Temple and Schur bounds for Cu₃Mn₂ as a 5-site fragment of the triangular lattice

Sites 1, 3, 5 are Cu²⁺ (s = 1/2); sites 2, 4 are Mn²⁺ (s = 5/2). H = Σ J Sᵢ·Sⱼ over 5 bonds (model values, cm⁻¹):
J = 40 on 1–3
J = 35 on 1–4
J = 30 on 2–5, 3–4, 4–5
Bound E(S), the lowest energy of total spin S, and find the ground state's spin.

Bounds are rounded outwards (lower ones down, upper ones up), and the squared elements w and the terms of Schur's sum are rounded up. Errors and differences come from the printed numbers.

With S(…) summing spins, H is H₀ = 30 S₃·S₄ + 35 S₁·S(3,4) + 30 S(1,2,3,4)·S₅ plus V = 5 S₁·S₃ − 30 S₁·S₅ − 30 S₃·S₅. If S(3,4), S(1,3,4) and S(1,2,3,4) have spins a, b and c, H₀ has Kambe's levels ε = −2.5 a(a+1) + 17.5 b(b+1) − 15 c(c+1) + 15 S(S+1) − 166.875. Piece by piece,
  5 S₁·S₃ ≥ −5×(1/2)×(1/2 + 1) = −3.75
  −30 S₁·S₅ ≥ −30×(1/2)×(1/2) = −7.5
  −30 S₃·S₅ ≥ −30×(1/2)×(1/2) = −7.5
So V ≥ −3.75 − 7.5 − 7.5 = −18.75.

By Weyl, a sector's nth level is at least its nth ε − 18.75; ρ is this bound for n = 2. Its first Kambe state has ⟨H⟩ = η ≥ E, where each bond of V adds J × projection factors × the dot product of the groups it joins. V's squared elements w to other states follow from 6j symbols, and only nonzero ones are listed. Temple gives E ≥ η − Σw/(ρ − η) if η < ρ. The Schur complement gives E ≥ L if L < ρ and Σ w/(ε − 18.75 − L) ≤ η − L.

S = 7/2, 8 multiplets: (a, b, c) = (2, 3/2, 4) at ε = −180, (3, 5/2, 4) at −107.5, (2, 5/2, 4) at −92.5, (2, 3/2, 3) at −60, …
  η = −180 + 5×(−1/6)×(−3/2) − 30×(−3/40)×(−5/2) − 30×(−3/40)×(−5/2) = −190, and ρ = −126.25.
  To (3, 5/2, 4) at −107.5: w = 30²×35/1152 < 27.35
  To (2, 5/2, 4) at −92.5: w = (−6×30 − 30)²×1/1152 < 38.29
  To (2, 3/2, 3) at −60: w = (−30 − 30)²×27/1280 < 75.94
  To (3, 5/2, 3) at 12.5: w = 30²×7/1152 < 5.469
  To (2, 5/2, 3) at 27.5: w = (−6×30 − 30)²×1/5760 < 7.657
  Temple: E ≥ −190 − 154.706/63.75 ≥ −192.43.
  Schur: L = −191.64 works, as 27.35/65.39 + 38.29/80.39 + 75.94/112.89 + 5.469/185.39 + 7.657/200.39 ≤ 0.419 + 0.477 + 0.673 + 0.03 + 0.039 = 1.638 ≤ 1.64.

S = 5/2, 8 multiplets: (a, b, c) = (2, 3/2, 3) at ε = −165, (3, 5/2, 3) at −92.5, (2, 5/2, 3) at −77.5, (2, 3/2, 2) at −75, …
  η = −165 + 5×(−1/6)×(−3/2) − 30×(−7/120)×(−2) − 30×(−7/120)×(−2) = −170.75, and ρ = −111.25.
  To (3, 5/2, 3) at −92.5: w = 30²×7/120 = 52.5
  To (2, 5/2, 3) at −77.5: w = (−6×30 − 30)²×1/600 = 73.5
  To (2, 3/2, 2) at −75: w = (−30 − 30)²×8/225 = 128
  To (3, 5/2, 2) at −2.5: w = 30²×7/360 = 17.5
  To (2, 5/2, 2) at 12.5: w = (−6×30 − 30)²×1/1800 = 24.5
  Temple: E ≥ −170.75 − 296/59.5 ≥ −175.73.
  Schur: L = −174.38 works, as 52.5/63.13 + 73.5/78.13 + 128/80.63 + 17.5/153.13 + 24.5/168.13 ≤ 0.832 + 0.941 + 1.588 + 0.115 + 0.146 = 3.622 ≤ 3.63.

Diagonalization certifies −191.09636 ≤ E(7/2) ≤ −191.09635. Errors from that upper end, relative to η − E ≈ −190 + 191.09635 = 1.09635, with Schur and Ritz keeping the lowest Kambe states exactly:
  Weyl: ≥ −198.75 (698%)
  Temple: ≥ −192.43 (122%)
  1 state: ≥ −191.64 (50%), ≤ −190 (100%)
  2 states: ≥ −191.41 (29%), ≤ −190.32 (71%)
  3 states: ≥ −191.21 (10%), ≤ −190.67 (39%)
  5 states: ≥ −191.0989 (0.23%), ≤ −191.073 (2.1%)
  7 states: ≥ −191.09636 (<0.01%), ≤ −191.09632 (<0.01%)
Second-order perturbation theory, −190 − 27.35/72.5 − 38.29/87.5 − 75.94/120 − 5.469/192.5 − 7.657/207.5 ≈ −191.51, is too low by 38% of η − E.

For other spins Weyl gives E(3/2) ≥ −168.75 from (2, 3/2, 2), E(1/2) ≥ −153.75 from (2, 3/2, 1), E(9/2) ≥ −141.25 from (3, 5/2, 5), and no less for the rest. So S = 7/2 is lowest, by between −174.38 + 191.09635 = 16.71635 and −170.75 + 191.09636 = 20.34636 cm⁻¹.